The Neumann gap of a polyomino of 22 squares

· · · · · · A B ·
· C · · · · · D E
· F G · H · I J K
L M N O P Q R · ·
S T · · · · U V ·

With ∂ψ/∂n = 0 on the boundary of these 22 unit squares, the continuum −∇² has λ₁ = 0. Bound λ₂. Does the Payne–Weinberger bound for convex regions survive?

Bounds are rounded outwards (lower ones down, upper ones up). Widths and ratios come from the printed bounds.

Let m be the mean of ψ on a square. Over adjacent pairs, Σ(m − m′)² ≤ ∫|∇ψ|², and the variance within the squares is at most ∫|∇ψ|²/π². Adding the variances between and within them gives 1/λ₂ ≤ 1/a + 1/π², where a is the gap of the squares' graph Laplacian.

Dropping EK, FM and ST leaves a tree. Join every pair of squares by its path. By Cauchy–Schwarz, 22/a is at most the largest total length of the paths through one link.

link | smaller side | sizes | each side's summed distances to it | total length
PQ | CFGHLMNOPST | 11, 11 | 32, 35 | 11×11 + 11×32 + 11×35 = 858
QR | ABDEIJKRUV | 10, 12 | 25, 43 | 10×12 + 12×25 + 10×43 = 850
OP | CFGLMNOST | 9, 13 | 22, 47 | 9×13 + 13×22 + 9×47 = 826
NO | CFGLMNST | 8, 14 | 14, 60 | 8×14 + 14×14 + 8×60 = 788
IR | ABDEIJK | 7, 15 | 15, 58 | 7×15 + 15×15 + 7×58 = 736
IJ | ABDEJK | 6, 16 | 9, 73 | 6×16 + 16×9 + 6×73 = 678
DJ | ABDE | 4, 18 | 4, 90 | 4×18 + 18×4 + 4×90 = 504
MN | LMST | 4, 18 | 4, 80 | 4×18 + 18×4 + 4×80 = 464
GN | CFG | 3, 19 | 3, 82 | 3×19 + 19×3 + 3×82 = 360
BD | AB | 2, 20 | 1, 109 | 2×20 + 20×1 + 2×109 = 278
FG | CF | 2, 20 | 1, 101 | 2×20 + 20×1 + 2×101 = 262
LM | LS | 2, 20 | 1, 99 | 2×20 + 20×1 + 2×99 = 258
RU | UV | 2, 20 | 1, 77 | 2×20 + 20×1 + 2×77 = 214
AB | A | 1, 21 | 0, 129 | 21 + 129 = 150
CF | C | 1, 21 | 0, 121 | 21 + 121 = 142
LS | S | 1, 21 | 0, 119 | 21 + 119 = 140
DE | E | 1, 21 | 0, 111 | 21 + 111 = 132
MT | T | 1, 21 | 0, 101 | 21 + 101 = 122
JK | K | 1, 21 | 0, 97 | 21 + 97 = 118
UV | V | 1, 21 | 0, 97 | 21 + 97 = 118
HP | H | 1, 21 | 0, 77 | 21 + 77 = 98

So a ≥ 1/39 and λ₂ ≥ 0.0255. The full Laplacian has the diagonal (1, 2, 1, 3, 2, 3, 2, 1, 2, 3, 2, 2, 4, 3, 2, 3, 2, 3, 2, 2, 2, 1). With 0.0373 taken off it, the pivots are 0.963, 0.924, 0.963, 1.88, 1.43, 1.92, 1.44, 0.963, 1.96, 1.72, 0.172, 1.96, 2.75, 1.60, 1.34, 1.18, 1.11, 0.450, 1.26, −0.284, 1.04, 0.0014. Only T's is negative, so a > 0.0373 and λ₂ ≥ 0.0371. From above, try a bilinear ψ with these corner values:

  ·   ·   ·   ·   ·   ·  23  23  22   ·
  · −21 −21   ·   ·   ·  23  22  21  21
  · −21 −20 −19  −2  −3  15  18  20  21
−22 −21 −19 −16  −5   0  11  15  19  21
−22 −22 −20 −14  −7   2   9  11  11   ·
−22 −22 −22   ·   ·   ·  11  11  11   ·

Summed from A to V, ∫|∇ψ|² = (4 + 12 + 4 + 48 + 4 + 16 + 52 + 60 + 148 + 82 + 16 + 4 + 30 + 132 + 502 + 310 + 502 + 112 + 0 + 16 + 16 + 0)/6 = 345, ∫ψ² = (18634 + 17430 + 15502 + 14784 + 15502 + 14770 + 12346 + 246 + 7906 + 11704 + 14770 + 17032 + 15144 + 10776 + 4216 + 376 + 1336 + 4816 + 17424 + 16648 + 3976 + 4356)/36 = 39949/6 and ∫ψ = −3/4. Without its mean, ψ gives λ₂ ≤ 0.0519. On triangles of diameter h, Crouzeix–Raviart elements with Liu's correction, and conforming linear ones, give these lower and upper bounds:

h | edges | lower | upper | width/upper | time
1 | 152 | 0.0411 | 0.0525 | 22% | 9 ms
1/2 | 568 | 0.0440 | 0.0487 | 9.7% | 20 ms
1/4 | 2192 | 0.0452 | 0.0472 | 4.2% | 40 ms
1/8 | 8608 | 0.04583 | 0.04658 | 1.6% | 0.4 s (also bounding λ₃ to λ₆)

The farthest corners are 9 apart across and 4 in height. For a convex region, Payne and Weinberger would give λ₂ ≥ π²/97 ≥ 0.1017. Here that is false: it is 2.18 times the upper bound 0.04658, and the bilinear trial state already refutes it.